# Anderson's bound from overlapping clusters, with boundary terms: two N–H σ bonds and one lone pair of silylamine with its N–H4 bond stretched to 2.15 Å

Silylamine (H₅NSi, SMILES N[SiH3]), with its N–H4 bond stretched from 1.01 to 2.15 Å. Bond lengths in Å: N–H3 1.01. We keep 6 electrons in 5 atom-centred combinations of RHF/6-31G* orbitals, and freeze the other 20. They are 1 = sp(N→H3), 2 = s(H3), 3 = p(N→H4), 4 = s(H4), 5 = sp(N). Only the Coulomb integrals (pp|qq) and the larger exchange integrals (pq|pq) are kept, and the mean field of the others is included in h. Off-diagonal elements of h that are smaller than 30 millihartree are dropped.

H = Σ h_pq E_pq + ½ Σ (pq|rs) (E_pq E_rs − δ_qr E_ps), where E_pq = a†_p↑ a_q↑ + a†_p↓ a_q↓. It is defined by these rounded integrals, in units of 5 millihartree, with h_pq = h_qp and (pq|rs) = (qp|rs) = (rs|pq). Any others are zero.
h11 = −681, h22 = −451, h33 = −606, h44 = −338, h55 = −612, h12 = −88, h13 = −8, h15 = −17, h23 = 6, h25 = −14, h34 = −17, h45 = −6
(11|11) = 189, (11|22) = 106, (11|33) = 136, (11|44) = 49, (11|55) = 128, (22|22) = 160, (22|33) = 79, (22|44) = 39, (22|55) = 76, (33|33) = 136, (33|44) = 56, (33|55) = 118, (44|44) = 125, (44|55) = 49, (55|55) = 139
(13|13) = 13, (15|15) = 12, (35|35) = 11

Proved bounds are rounded outwards, and the gaps between them come from the printed numbers. Means, estimates and other approximate numbers below are rounded one at a time, so a list of them can miss its exact total in the last digit, and one that shows as zero may just be small. The bounds and gains that are used to compare choices come from unrounded coefficients, so a proof with rounded ones can differ from them. Choices that are combined are tuned again together, so their gains do not simply add.

The aim is to bound the lowest energy E of 6 electrons from below. If H is a sum of terms H_c on small clusters, and each has the lowest level e_c, then every H_c − e_c is a sum of squares, and E ≥ Σ e_c. Let z1 = E_11 − 1 be the excess of electrons in orbital 1, S1 its spin, T12 = E_12 + E_21 a hop and P12 = (E_12² + E_21²)/2 a pair hop, and so on.

## A trial state

For an upper bound use a Gutzwiller state ψ. Start from the determinant with these molecular orbitals, given as unnormalized combinations of orbitals 1 to 5:
two electrons in each of (20, 16, 1, 0, 0), (0, −1, 11, 20, −1) and (0, 0, −1, 1, 20)
Expand it in occupations of the original orbitals, and multiply each term by g_p for every doubly occupied p, with g = (0.9, 0.75, 0.8, 0.2, 0.55).
Summing exactly over its determinants gives ⟨z⟩ ≈ (0.25, −0.25, 0.03, −0.02, 0.99) and E ≤ −2150.58.

## Making H short-ranged

Choose a few clusters so that every hop and exchange integral lies in one, preferring those whose couplings are strong and share an orbital: A = {1, 2, 3}, B = {1, 2, 5}, C = {1, 3, 5} and D = {3, 4, 5}. We allow at most four clusters of three orbitals, and stop sooner if an extra one would add little in that respect.
In terms of the z, H has the constant −1870, the linear terms −180 z1 − 71 z2 − 161 z3 − 82.5 z4 − 183 z5, and the repulsion ½ Σ J_pq z_p z_q, with J_pq = (pp|qq) − ½ (pq|pq) for p ≠ q and J_pp = (pp|pp). An exchange integral also contributes (pq|pq)(P_pq − 2 S_p·S_q). The repulsion reaches beyond the clusters, so split it into a part that fits inside them and a long-ranged part W(z) that is a sum of squares when the charges add up to zero. The more is kept inside, the less is lost with W. Tuned numerically for clusters that share each term equally, and rounded, the part inside is
13.8 z1² + 9.3 z2² + 18.3 z3² + 94.1 z4² + 26.4 z5² − 45.4 z1 z2 − 0.8 z1 z3 − 1.8 z1 z5 − 41.3 z2 z3 − 37.8 z2 z5 + 38 z3 z4 + 19.8 z3 z5 + 37.6 z4 z5
Exact elimination shows that the rest, W, is nonnegative for charges that add up to zero. So W(z − m) ≥ 0 for m = (0.2, −0.2, 0, 0, 1), which is near ⟨z⟩ and has the same sum as z. Dropping that square leaves W(z) − W(z − m), which has at most a constant and terms that are linear in z. Since Σ z = 1, we can also take a tuned chemical potential μ = −27.6 from every linear term and put it in the constant, which matters because the number of electrons in a cluster is not fixed. Then
H ≥ −1942.7 − 26.6 z1 + 72.4 z2 − 38.7 z3 − 41.5 z4 − 67.2 z5 + 13.8 z1² + 9.3 z2² + 18.3 z3² + 94.1 z4² + 26.4 z5² − 45.4 z1 z2 − 0.8 z1 z3 − 1.8 z1 z5 − 41.3 z2 z3 − 37.8 z2 z5 + 38 z3 z4 + 19.8 z3 z5 + 37.6 z4 z5 − 88 T12 − 8 T13 − 26 S1·S3 + 13 P13 − 17 T15 − 24 S1·S5 + 12 P15 + 6 T23 − 14 T25 − 17 T34 − 22 S3·S5 + 11 P35 − 6 T45

## Equal shares

Divide each term about equally among the clusters that contain it:
HA = −8.9 z1 + 36.2 z2 − 12.9 z3 + 4.6 z1² + 4.7 z2² + 6.1 z3² − 22.7 z1 z2 − 44 T12 − 0.4 z1 z3 − 4 T13 − 13 S1·S3 + 6.5 P13 − 41.3 z2 z3 + 6 T23
HB = −8.9 z1 + 36.2 z2 − 22.4 z5 + 4.6 z1² + 4.6 z2² + 8.8 z5² − 22.7 z1 z2 − 44 T12 − 0.9 z1 z5 − 8.5 T15 − 12 S1·S5 + 6 P15 − 37.8 z2 z5 − 14 T25
HC = −8.8 z1 − 12.9 z3 − 22.4 z5 + 4.6 z1² + 6.1 z3² + 8.8 z5² − 0.4 z1 z3 − 4 T13 − 13 S1·S3 + 6.5 P13 − 0.9 z1 z5 − 8.5 T15 − 12 S1·S5 + 6 P15 + 9.9 z3 z5 − 11 S3·S5 + 5.5 P35
HD = −12.9 z3 − 41.5 z4 − 22.4 z5 + 6.1 z3² + 94.1 z4² + 8.8 z5² + 38 z3 z4 − 17 T34 + 9.9 z3 z5 − 11 S3·S5 + 5.5 P35 + 37.6 z4 z5 − 6 T45

| cluster | lowest level, rounded down, with its three best numbers of electrons |
| --- | --- |
| A | −82.08 with 2 (singlet); −82.09 with 3 (doublet); −82.1 with 4 (singlet) |
| B | −82.12 with 2 (singlet); −88 with 3 (doublet); −87.98 with 4 (singlet) |
| C | −22.08 with 4 (triplet); −22.06 with 5 (doublet); −16 with 6 (singlet) |
| D | −19.74 with 3 (doublet); −29.54 with 4 (singlet); −14.06 with 5 (doublet) |

So E ≥ −1942.7 − 82.1 − 88 − 22.08 − 29.54 = −2164.42.

## Where the clusters disagree

The bound can be low because we dropped a square, or because the separate ground states of the clusters fail to fit together into one state of all the electrons. To fit, they must at least agree about the orbitals that they share. We compare seven types of operator on those orbitals: charges, squared charges, products of charges, hops, spin couplings, pair hops and hops times charges, by which we mean (z_p + z_q) T_pq. Here are the means in those ground states, for up to three operators of each type, on which they differ most.

| operator | in each cluster | in ψ |
| --- | --- | --- |
| z2 | −0.03 in A, −0.36 in B | −0.25 |
| z3 | 0.97 in A, 0.03 in C, 0.04 in D | 0.03 |
| z5 | 0.12 in B, 0.71 in C, 0.96 in D | 0.99 |
| z1² | 0.42 in A, 0.48 in B, 0.27 in C | 0.45 |
| z3² | 0.97 in A, 0.03 in C, 0.19 in D | 0.15 |
| z5² | 0.14 in B, 0.71 in C, 0.96 in D | 0.99 |
| T12 | 1.93 in A, 1.73 in B | 1.90 |
| S1·S2 | −0.43 in A, −0.32 in B | −0.41 |
| P12 | 0.40 in A, 0.32 in B | 0.37 |
| (z1 + z2) T12 | 0.03 in A, −0.12 in B | 0.00 |
| z1 z3 | 0.04 in A, 0.00 in C | 0.01 |
| S1·S3 | −0.01 in A, 0.18 in C | 0.00 |
| z1 z5 | −0.05 in B, 0.00 in C | 0.25 |
| T15 | 0.42 in B, 0.87 in C | 0.01 |
| P15 | −0.03 in B, 0.00 in C | 0.00 |
| (z1 + z5) T15 | 0.36 in B, 0.87 in C | 0.01 |
| T35 | 0.28 in C, −0.39 in D | −0.22 |
| S3·S5 | 0.07 in C, −0.01 in D | 0.00 |
| (z3 + z5) T35 | 0.28 in C, −0.32 in D | −0.19 |

Adding x times an operator to one cluster and taking it from another leaves the sum unchanged. To first order it raises the bound by x times the difference of the means, so it should be added where its mean is larger. But that holds only until another level of a cluster becomes its lowest, which can be almost at once, as tuning μ tends to leave two levels nearly tied. So the means are only a guide. Even operators that aren't in H can be moved.

Here is the bound when some types of operator may be moved in the best way, with μ and the split of the repulsion tuned again each time (computed, not proved). With exactly equal shares it is about −2164.36, and all the types together would give about −2152.37. To find which of them matter, add them one at a time, best first. Stop at four, or once all the rest would gain less than 1 millihartree or 8% of the remaining gap to the upper bound. Besides rounding, two things can make a proof fall short of these bounds: its tuning favours small coefficients, and leaves W a safety margin.

Alone: charges, −2161.00; squared charges, −2161.53; products of charges, −2163.60; hops, −2160.73; spin couplings, −2162.51; pair hops, −2164.09; hops times charges, −2159.29. Take the hops times charges.

Adding next: charges, −2156.56; squared charges, −2156.34; products of charges, −2158.53; hops, −2158.13; spin couplings, −2157.68; pair hops, −2158.70. Take the squared charges.

Adding next: charges, −2155.84; products of charges, −2156.22; hops, −2154.91; spin couplings, −2155.35; pair hops, −2155.57. Take the hops.

Adding next: charges, −2154.51; products of charges, −2154.71; spin couplings, −2153.74; pair hops, −2154.36. Take the spin couplings.

## A second bound

Tuned again for that choice, and rounded, the part inside is
33.9 z1² + 29.4 z2² − 1.1 z3² + 74 z4² + 38.4 z5² − 5.2 z1 z2 − 0.1 z1 z3 + 30.4 z1 z5 − 40.6 z2 z3 − 5.6 z2 z5 − 1.5 z3 z4 + 12.4 z3 z5 + 29.6 z4 z5
Exact elimination shows that the new W is also nonnegative for charges that add up to zero. With the same m, and μ = −31.7,
H ≥ −1934.8 − 54.7 z1 + 44.3 z2 − 27.2 z3 − 29.4 z4 − 87.1 z5 + 33.9 z1² + 29.4 z2² − 1.1 z3² + 74 z4² + 38.4 z5² − 5.2 z1 z2 − 0.1 z1 z3 + 30.4 z1 z5 − 40.6 z2 z3 − 5.6 z2 z5 − 1.5 z3 z4 + 12.4 z3 z5 + 29.6 z4 z5 − 88 T12 − 8 T13 − 26 S1·S3 + 13 P13 − 17 T15 − 24 S1·S5 + 12 P15 + 6 T23 − 14 T25 − 17 T34 − 22 S3·S5 + 11 P35 − 6 T45

Letting the hops times charges, squared charges, hops and spin couplings move, and rounding, gives
HA = −18.2 z1 + 22.1 z2 − 9.1 z3 + 34.4 z1² + 9.4 z2² + 4.6 z3² − 2.6 z1 z2 − 55.5 T12 − 5.8 S1·S2 + 37.5(z1 + z2) T12 − 0.1 z1 z3 − 6.5 T13 − 25.3 S1·S3 + 6.5 P13 − 1.5(z1 + z3) T13 − 40.6 z2 z3 + 6 T23
HB = −18.2 z1 + 22.2 z2 − 29 z5 − 4.6 z1² + 20 z2² + 14.7 z5² − 2.6 z1 z2 − 32.5 T12 + 5.8 S1·S2 − 37.5(z1 + z2) T12 + 15.2 z1 z5 − 16.8 T15 − 7.8 S1·S5 + 6 P15 − 0.1(z1 + z5) T15 − 5.6 z2 z5 − 14 T25
HC = −18.3 z1 − 9.1 z3 − 29 z5 + 4.1 z1² + 2.1 z3² + 3.3 z5² − 1.5 T13 − 0.7 S1·S3 + 6.5 P13 + 1.5(z1 + z3) T13 + 15.2 z1 z5 − 0.2 T15 − 16.2 S1·S5 + 6 P15 + 0.1(z1 + z5) T15 + 6.2 z3 z5 + 1.9 T35 + 4.1 S3·S5 + 5.5 P35 + 1.2(z3 + z5) T35
HD = −9 z3 − 29.4 z4 − 29.1 z5 − 7.8 z3² + 74 z4² + 20.4 z5² − 1.5 z3 z4 − 17 T34 + 6.2 z3 z5 − 1.9 T35 − 26.1 S3·S5 + 5.5 P35 − 1.2(z3 + z5) T35 + 29.6 z4 z5 − 6 T45

| cluster | lowest level, rounded down, with its three best numbers of electrons |
| --- | --- |
| A | −93.71 with 1 (doublet); −93.72 with 3 (doublet); −93.79 with 4 (singlet) |
| B | −75.61 with 3 (doublet); −75.62 with 4 (triplet); −73.23 with 5 (doublet) |
| C | −26.5 with 4 (singlet); −26.56 with 5 (doublet); −25.5 with 6 (singlet) |
| D | −22.54 with 3 (doublet); −23.21 with 4 (singlet); −23.16 with 5 (doublet) |

So E ≥ −1934.8 − 93.79 − 75.62 − 26.56 − 23.21 = −2153.98.

The lower bound is at most 3.40 below the upper bound. Evaluating each nonnegative part in ψ shows where that slack lies.

| part | slack |
| --- | --- |
| the dropped square W(z − m) | 0.02 |
| cluster A, above its lowest level | 1.34 |
| cluster B, above its lowest level | 0.28 |
| cluster C, above its lowest level | 1.55 |
| cluster D, above its lowest level | 0.21 |

## Result

So −2153.98 ≤ E ≤ −2150.58 is proved for this Hamiltonian. The window is 3.40 wide (about 17 millihartree). Diagonalizing in floating point gives E ≈ −2151.46, which isn't part of the proof.